Li₃He¹⁰⁺ as an irregular cluster: a lower bound from the local energy, built term by term

An electron moves around these fixed nuclei, with positions (x, y, z) in bohr:
  1: charge 2 at (0.23, 0.23, 0.25)
  2: charge 3 at (−0.14, −0.25, 0.13)
  3: charge 3 at (0.59, 0.01, −0.13)
  4: charge 3 at (−0.51, 0.17, −0.09)
E is the ground-state energy. In atomic units, without the constant repulsion between the nuclei, H = −∇²/2 + V, where V is the sum over the nuclei of −(charge)/(distance from the nucleus). Write Δ for ∇².
A variational calculation with many Gaussians gives E ≈ −17.53 (computed). The task is to prove a lower bound without a basis set.

Terms that are alike share a coefficient, and are written as sums:
  Σ is over all the nuclei
  Σ_A is over nucleus 1
  Σ_B is over nucleus 2
  Σ_C is over nucleus 3
  Σ_D is over nucleus 4
  Σ_L is over the pair (1, 2), 0.62 apart
  Σ_M is over the pair (2, 4), 0.60 apart
  Σ_N is over the pair (1, 4), 0.82 apart
  Σ_O is over the pair (2, 3), 0.82 apart
  Σ_T is over the triple (1, 2, 3)
  Σ_U is over the triple (1, 2, 4)
Inside a sum, a, b and d are the electron's distances from the first, second and third nucleus. So |∇a| = 1 and Δa = 2/a, and c = ∇a·∇b is the cosine of the angle between the directions to the two nuclei. Also r² = x² + y² + z².

The local energy of φ = exp(−S) is
  W = Hφ/φ = V + ΔS/2 − |∇S|²/2.
For any state ψ, integration by parts gives ⟨ψ|H − W|ψ⟩ = ∫|∇ψ − ψ∇φ/φ|²/2 ≥ 0, so E ≥ inf W (Barta's inequality). Here S must be finite inside the region. It may have cusps, but no kink across a surface, which would add a delta function to W. W is concave in the coefficients of S, so optimizing them is a convex problem with one constraint for each configuration, and only a few constraints are active. Adding a multiple of f to S changes W at the rate Δf/2 − ∇S·∇f. It can raise the best bound by at most its coefficient times the sum of these rates, weighted by the active constraints' Lagrange multipliers. Limits are for ε → 0⁺. Where W diverges, the constraint is that its leading coefficient is not negative, and the rates are those of that coefficient. The rates use the printed coefficients. Multipliers and optimized values are only computed. The multipliers add up to 1, apart from those where W diverges, and negligible ones are left out. “Proved” means that W ≥ the bound was verified for all configurations by interval arithmetic on boxes, with 1/r as a coordinate far away, and with each pole bounded through its coefficient. Proved bounds are rounded down, and the gaps and their percentages come from the bounds and E as printed.

Start with S = α Σ_A(a) + β Σ_B(a) + γ Σ_C(a) + δ Σ_D(a), a product of orbitals on all the nuclei. W's poles at the nuclei must not be negative, so α ≥ 2, β ≥ 3, γ ≥ 3 and δ ≥ 3. But far away all the ∇a are parallel, so |∇S|² tends to at least 121, and the best bound is only −121/2. S needs each cusp only near its own nucleus.

Each new term comes from a scan of simple ones, with additive constants sized from the variational calculation. Every candidate in turn is added, with all the coefficients roughly optimized, and one is picked by how close its bound comes to the computed E, with a penalty for a long formula. The other candidates shown are sampled afterwards, favouring those that gain, but leaving out any that beat it or nearly tie. Pairs of the candidates shown are tried too, though some may be skipped. A pair is kept only if it looks clearly better than those tried that include the term picked and have no tiny coefficient. The search also tries dropping a term that it added earlier, or changing any additive constant in it. These tries are reported only when they are adopted.

Round 1. About 430 candidates are tried for a term ηf, including these:
  f = x²/√(0.2 + r²), Δf = −7x²/((0.2 + r²)√(0.2 + r²)) + 3r²x²/((0.2 + r²)²√(0.2 + r²)) + 2/√(0.2 + r²).
  f = Σ_M(ln(0.2 + ab)), Δf = Σ_M(2a/(b(0.2 + ab)) + 2b/(a(0.2 + ab)) + 2c/(0.2 + ab) − a²/(0.2 + ab)² − b²/(0.2 + ab)² − 2abc/(0.2 + ab)²).
  f = ln(Σ(exp(−2.5a))), for which, with m for the sum, ∇m = Σ((−2.5 exp(−2.5a))∇a), Δm = Σ((6.25 − 5/a) exp(−2.5a)) and Δf = Δm/m − |∇m|²/m².
  f = Σ_O(ln(0.5 + ab)), Δf = Σ_O(2a/(b(0.5 + ab)) + 2b/(a(0.5 + ab)) + 2c/(0.5 + ab) − a²/(0.5 + ab)² − b²/(0.5 + ab)² − 2abc/(0.5 + ab)²).
  f = y/(0.2 + r²), Δf = 8r²y/(0.2 + r²)³ − 10y/(0.2 + r²)².
With all the coefficients optimized again:
  f | best η | bound
  x²/√(0.2 + r²) | no gain (meaning under about 1% of what is left to gain)
  Σ_M(ln(0.2 + ab)) | 1.4 | −39.1
  ln(Σ(exp(−2.5a))) | −1.7 | −18.4
  Σ_O(ln(0.5 + ab)) | 2.7 | −32.3
  y/(0.2 + r²) | no gain
Keep ln(Σ(exp(−2.5a))), so that S = α Σ_A(a) + β Σ_B(a) + γ Σ_C(a) + δ Σ_D(a) + η ln(Σ(exp(−2.5a))).
With η = −1.7, δ = 0.16, γ = 0.13, β = 0.6 and α = −0.07, E ≥ −18.48 is proved, which leaves a gap of 0.95 to the computed E.
At the optimum, the active constraints are:
  (1) (−0.22, −0.15, 0.35), 0.25 from nucleus 2: multiplier 0.58
  (2) (−0.06, 0.01, −0.12), 0.37 from nucleus 2: multiplier 0.28
  (3) (0.684, 0.073, −0.133), 0.11 from nucleus 3: multiplier 0.14

Round 2. About 390 candidates are tried for a term ζf, including these:
  f = Σ_O(ln(0.5 + (a − b)²)), Δf = Σ_O(4(a − b)/(a(0.5 + (a − b)²)) − 4(a − b)/(b(0.5 + (a − b)²)) + 4(1 − c)/(0.5 + (a − b)²) + 8(a − b)²(c − 1)/(0.5 + (a − b)²)²).
  f = ln(Σ_A(exp(−2.5a)) + 5 Σ_B(exp(−2.5a)) + Σ_C(exp(−2.5a)) + Σ_D(exp(−2.5a))).
  f = ln(Σ_A(exp(−3a)) + 5 Σ_B(exp(−3a)) + Σ_C(exp(−3a)) + Σ_D(exp(−3a))).
  f = Σ_N(1/(a + b)), Δf = Σ_N(−2/(a(a + b)²) − 2/(b(a + b)²) + 4(1 + c)/(a + b)³).
  f = Σ_M(a/(1 + b)), Δf = Σ_M(2/(a(1 + b)) − 2a/(b(1 + b)²) − 2c/(1 + b)² + 2a/(1 + b)³).
  f = y²/(0.5 + r²), Δf = 2/(0.5 + r²) − 14y²/(0.5 + r²)² + 8r²y²/(0.5 + r²)³.
With all the coefficients optimized again:
  f | rates at (1), (2), (3) | weighted sum | best ζ | bound
  Σ_O(ln(0.5 + (a − b)²)) | −3.4, 4.1, −11 | −2.4 | −0.049 | −18.39
  ln(Σ_A(exp(−2.5a)) + 5 Σ_B(exp(−2.5a)) + Σ_C(exp(−2.5a)) + Σ_D(exp(−2.5a))) | −0.21, −0.97, −1.2 | −0.56 | −0.78 | −18.17
  ln(Σ_A(exp(−3a)) + 5 Σ_B(exp(−3a)) + Σ_C(exp(−3a)) + Σ_D(exp(−3a))) | −0.31, −0.87, −3.4 | −0.90 | −0.48 | −18.15
  Σ_N(1/(a + b)) | 1.4, −1.4, 2.1 | 0.71 | 0.043 | −18.44
  Σ_M(a/(1 + b)) | 0.30, 0.32, −1.1 | 0.11 | no gain
  y²/(0.5 + r²) | 1.3, 1.9, 0.75 | 1.4 | 0.072 | −18.38
Keep ln(Σ_A(exp(−3a)) + 5 Σ_B(exp(−3a)) + Σ_C(exp(−3a)) + Σ_D(exp(−3a))), so that S = α Σ_A(a) + β Σ_B(a) + γ Σ_C(a) + δ Σ_D(a) + η ln(Σ(exp(−2.5a))) + ζ ln(Σ_A(exp(−3a)) + 5 Σ_B(exp(−3a)) + Σ_C(exp(−3a)) + Σ_D(exp(−3a))).
With ζ = −0.48, η = −1.13, δ = 0.36, γ = 0.28, β = 0.07 and α = 0.02, E ≥ −18.16 is proved, which leaves a gap of 0.63.
At the optimum, the active constraints are:
  (1) (−0.01, 0.09, −0.1), 0.43 from nucleus 2: multiplier 0.35
  (2) (−0.147, −0.286, 0.346), 0.22 from nucleus 2: multiplier 0.34
  (3) (0.633, −0.043, 0.074), 0.22 from nucleus 3: multiplier 0.13
  (4) (−0.62, 0.17, 0), 0.14 from nucleus 4: multiplier 0.12
  (5) (0.49, −0.07, 0.17), 0.33 from nucleus 3: multiplier 0.06

Round 3. About 380 candidates are tried for a term κf, including these:
  f = Σ_L(ln(a² + b²)), Δf = Σ_L(12/(a² + b²) − 4a²/(a² + b²)² − 4b²/(a² + b²)² − 8abc/(a² + b²)²).
  f = ln(Σ(1/(1 + a²))), for which, with m for the sum, ∇m = Σ((−2a/(1 + a²)²)∇a), Δm = Σ(8a²/(1 + a²)³ − 6/(1 + a²)²) and Δf = Δm/m − |∇m|²/m².
  f = ln(Σ(1/(1 + a))), for which, with m for the sum, ∇m = Σ((−1/(1 + a)²)∇a), Δm = Σ(2/(1 + a)³ − 2/(a(1 + a)²)) and Δf = Δm/m − |∇m|²/m².
  f = Σ_U(abd/(a + b + d)²).
With all the coefficients optimized again:
  f | rates at (1), (2), (3), (4), (5) | weighted sum | best κ | bound
  Σ_L(ln(a² + b²)) | 4.1, −2.1, −3.1, −6.1, −0.89 | −0.47 | no gain
  ln(Σ(1/(1 + a²))) | −1.3, 0.53, −0.027, 0.73, −0.44 | −0.22 | −1.1 | −17.98
  ln(Σ(1/(1 + a))) | −0.47, 0.68, 0.13, 0.14, 0.011 | 0.10 | 1.5 | −18.00
  Σ_U(abd/(a + b + d)²) | −0.14, −0.12, −0.098, 0.31, −0.039 | −0.068 | −1.0 | −18.12
Keep ln(Σ(1/(1 + a²))), so that S = α Σ_A(a) + β Σ_B(a) + γ Σ_C(a) + δ Σ_D(a) + η ln(Σ(exp(−2.5a))) + ζ ln(Σ_A(exp(−3a)) + 5 Σ_B(exp(−3a)) + Σ_C(exp(−3a)) + Σ_D(exp(−3a))) + κ ln(Σ(1/(1 + a²))).
With κ = −1.1, ζ = −0.6, η = −1.09, δ = 0.16, γ = 0.06, β = −0.37 and α = −0.19, E ≥ −17.99 is proved, which leaves a gap of 0.46.
At the optimum, the active constraints are:
  (1) (−0.11, −0.3, 0.5), 0.37 from nucleus 2: multiplier 0.35
  (2) (0.04, 0.09, −0.09), 0.41 from nucleus 1: multiplier 0.31
  (3) (−0.12, −0.35, 0.27), 0.17 from nucleus 2: multiplier 0.16
  (4) (0.34, −0.04, 0.09), 0.33 from nucleus 1: multiplier 0.14
  (5) (−0.53, 0.15, −0.07), 0.035 from nucleus 4: multiplier 0.04

Round 4. About 370 candidates are tried for a term νf, including these:
  f = Σ_D(ln(0.2 + a²)), Δf = Σ_D(6/(0.2 + a²) − 4a²/(0.2 + a²)²).
  f = Σ_M(a/(1 + b)).
  f = Σ_D(ln(0.5 + a²)), Δf = Σ_D(6/(0.5 + a²) − 4a²/(0.5 + a²)²).
  f = Σ_N((a − b)⁴), Δf = Σ_N(8(a − b)³/a − 8(a − b)³/b + 24(1 − c)(a − b)²).
  f = ln(30 Σ_A(exp(−6a)) + Σ_B(exp(−6a)) + Σ_C(exp(−6a)) + Σ_D(exp(−6a))).
  f = Σ_T(1/(a + b + d)).
  f = xyz/(0.5 + r²)³, Δf = 48r²xyz/(0.5 + r²)⁵ − 54xyz/(0.5 + r²)⁴.
With all the coefficients optimized again:
  f | rates at (1), (2), (3), (4), (5) | weighted sum | best ν | bound
  Σ_D(ln(0.2 + a²)) | −5.2, 3.1, −5.2, −1.2, 14 | −1.3 | −0.037 | −17.95
  Σ_M(a/(1 + b)) | −0.75, 0.026, 0.74, 0.52, −13 | −0.58 | −0.26 | −17.91
  Σ_D(ln(0.5 + a²)) | −3.6, 2.5, −3.3, −0.65, 5.6 | −0.88 | −0.068 | −17.94
  Σ_N((a − b)⁴) | 0.18, 0.34, 0.032, 0.52, −50 | −1.8 | −0.017 | −17.96
  ln(30 Σ_A(exp(−6a)) + Σ_B(exp(−6a)) + Σ_C(exp(−6a)) + Σ_D(exp(−6a))) | 12, −6.9, 5.7, −11, −110 | −3.0 | −0.010 | −17.96
  Σ_T(1/(a + b + d)) | 2.1, −1.0, 1.6, −4.4, 0.91 | 0.10 | no gain
  xyz/(0.5 + r²)³ | −0.47, 0.20, −1.0, 0.30, 0.060 | −0.22 | no gain
Keep Σ_M(a/(1 + b)), so that S = α Σ_A(a) + β Σ_B(a) + γ Σ_C(a) + δ Σ_D(a) + η ln(Σ(exp(−2.5a))) + ζ ln(Σ_A(exp(−3a)) + 5 Σ_B(exp(−3a)) + Σ_C(exp(−3a)) + Σ_D(exp(−3a))) + κ ln(Σ(1/(1 + a²))) + ν Σ_M(a/(1 + b)).
With ν = −0.3, κ = −1, ζ = −0.59, η = −1.05, δ = 0.15, γ = 0.11, β = −0.1 and α = −0.16, E ≥ −17.94 is proved, which leaves a gap of 0.41.
At the optimum, the active constraints are:
  (1) (−0.28, −0.05, 0.59), 0.52 from nucleus 2: multiplier 0.36
  (2) (−0.08, 0.09, −0.01), 0.37 from nucleus 2: multiplier 0.35
  (3) (0.62, −0.07, −0.02), 0.14 from nucleus 3: multiplier 0.16
  (4) (−0.17, −0.32, 0.21), 0.11 from nucleus 2: multiplier 0.09
  (5) (−0.52, 0.1, 0.01), 0.12 from nucleus 4: multiplier 0.04

Round 5. About 370 candidates are tried for a term τf, including these:
  f = 1/Σ(a), for which, with m for the sum, ∇m = Σ((1)∇a), Δm = Σ(2/a) and Δf = 2|∇m|²/m³ − Δm/m².
  f = Σ_M(ln(0.5 + ab)), Δf = Σ_M(2a/(b(0.5 + ab)) + 2b/(a(0.5 + ab)) + 2c/(0.5 + ab) − a²/(0.5 + ab)² − b²/(0.5 + ab)² − 2abc/(0.5 + ab)²).
  f = ln(0.03 Σ_A(exp(−1.5a)) + Σ_B(exp(−1.5a)) + Σ_C(exp(−1.5a)) + Σ_D(exp(−1.5a))).
  f = Σ_M((a − b)⁴), Δf = Σ_M(8(a − b)³/a − 8(a − b)³/b + 24(1 − c)(a − b)²).
  f = Σ_A(ln(0.5 + a²)), Δf = Σ_A(6/(0.5 + a²) − 4a²/(0.5 + a²)²).
  f = Σ_N(ln(0.5 + (a − b)²)), Δf = Σ_N(4(a − b)/(a(0.5 + (a − b)²)) − 4(a − b)/(b(0.5 + (a − b)²)) + 4(1 − c)/(0.5 + (a − b)²) + 8(a − b)²(c − 1)/(0.5 + (a − b)²)²).
  f = x²y²/(0.5 + r²)³, Δf = 2x²/(0.5 + r²)³ + 2y²/(0.5 + r²)³ − 66x²y²/(0.5 + r²)⁴ + 48r²x²y²/(0.5 + r²)⁵.
With all the coefficients optimized again:
  f | rates at (1), (2), (3), (4), (5) | weighted sum | best τ | bound
  1/Σ(a) | 1.3, −1.9, 0.30, 0.84, −0.43 | −0.091 | no gain
  Σ_M(ln(0.5 + ab)) | −3.06, 1.70, −1.84, 5.54, 4.84 | −0.11 | no gain
  ln(0.03 Σ_A(exp(−1.5a)) + Σ_B(exp(−1.5a)) + Σ_C(exp(−1.5a)) + Σ_D(exp(−1.5a))) | 3.57, −1.63, −2.91, −2.69, −4.79 | −0.18 | −0.58 | −17.84
  Σ_M((a − b)⁴) | 0.26, 0.069, −0.12, −3.0, 1.6 | −0.11 | no gain
  Σ_A(ln(0.5 + a²)) | −2.3, 3.5, −0.10, −2.2, −0.48 | 0.16 | 0.24 | −17.88
  Σ_N(ln(0.5 + (a − b)²)) | 2.4, 7.0, −2.5, 2.9, −9.1 | 2.8 | 0.035 | −17.87
  x²y²/(0.5 + r²)³ | 0.099, 0.073, 0.35, −0.12, 0.48 | 0.13 | 0.12 | −17.90
Keep ln(0.03 Σ_A(exp(−1.5a)) + Σ_B(exp(−1.5a)) + Σ_C(exp(−1.5a)) + Σ_D(exp(−1.5a))), so that S = α Σ_A(a) + β Σ_B(a) + γ Σ_C(a) + δ Σ_D(a) + η ln(Σ(exp(−2.5a))) + ζ ln(Σ_A(exp(−3a)) + 5 Σ_B(exp(−3a)) + Σ_C(exp(−3a)) + Σ_D(exp(−3a))) + κ ln(Σ(1/(1 + a²))) + ν Σ_M(a/(1 + b)) + τ ln(0.03 Σ_A(exp(−1.5a)) + Σ_B(exp(−1.5a)) + Σ_C(exp(−1.5a)) + Σ_D(exp(−1.5a))).
With τ = −0.6, ν = −0.4, κ = −0.9, ζ = −0.5, η = −0.86, δ = −0.007, γ = −0.005, β = 0 and α = −0.036, E ≥ −17.86 is proved, which leaves a gap of 0.33.

In all, S = −0.036 Σ_A(a) − 0.005 Σ_C(a) − 0.007 Σ_D(a) − 0.86 ln(Σ(exp(−2.5a))) − 0.5 ln(Σ_A(exp(−3a)) + 5 Σ_B(exp(−3a)) + Σ_C(exp(−3a)) + Σ_D(exp(−3a))) − 0.9 ln(Σ(1/(1 + a²))) − 0.4 Σ_M(a/(1 + b)) − 0.6 ln(0.03 Σ_A(exp(−1.5a)) + Σ_B(exp(−1.5a)) + Σ_C(exp(−1.5a)) + Σ_D(exp(−1.5a)))
gives E ≥ −17.86. The gap is 1.9% of the binding energy, −E.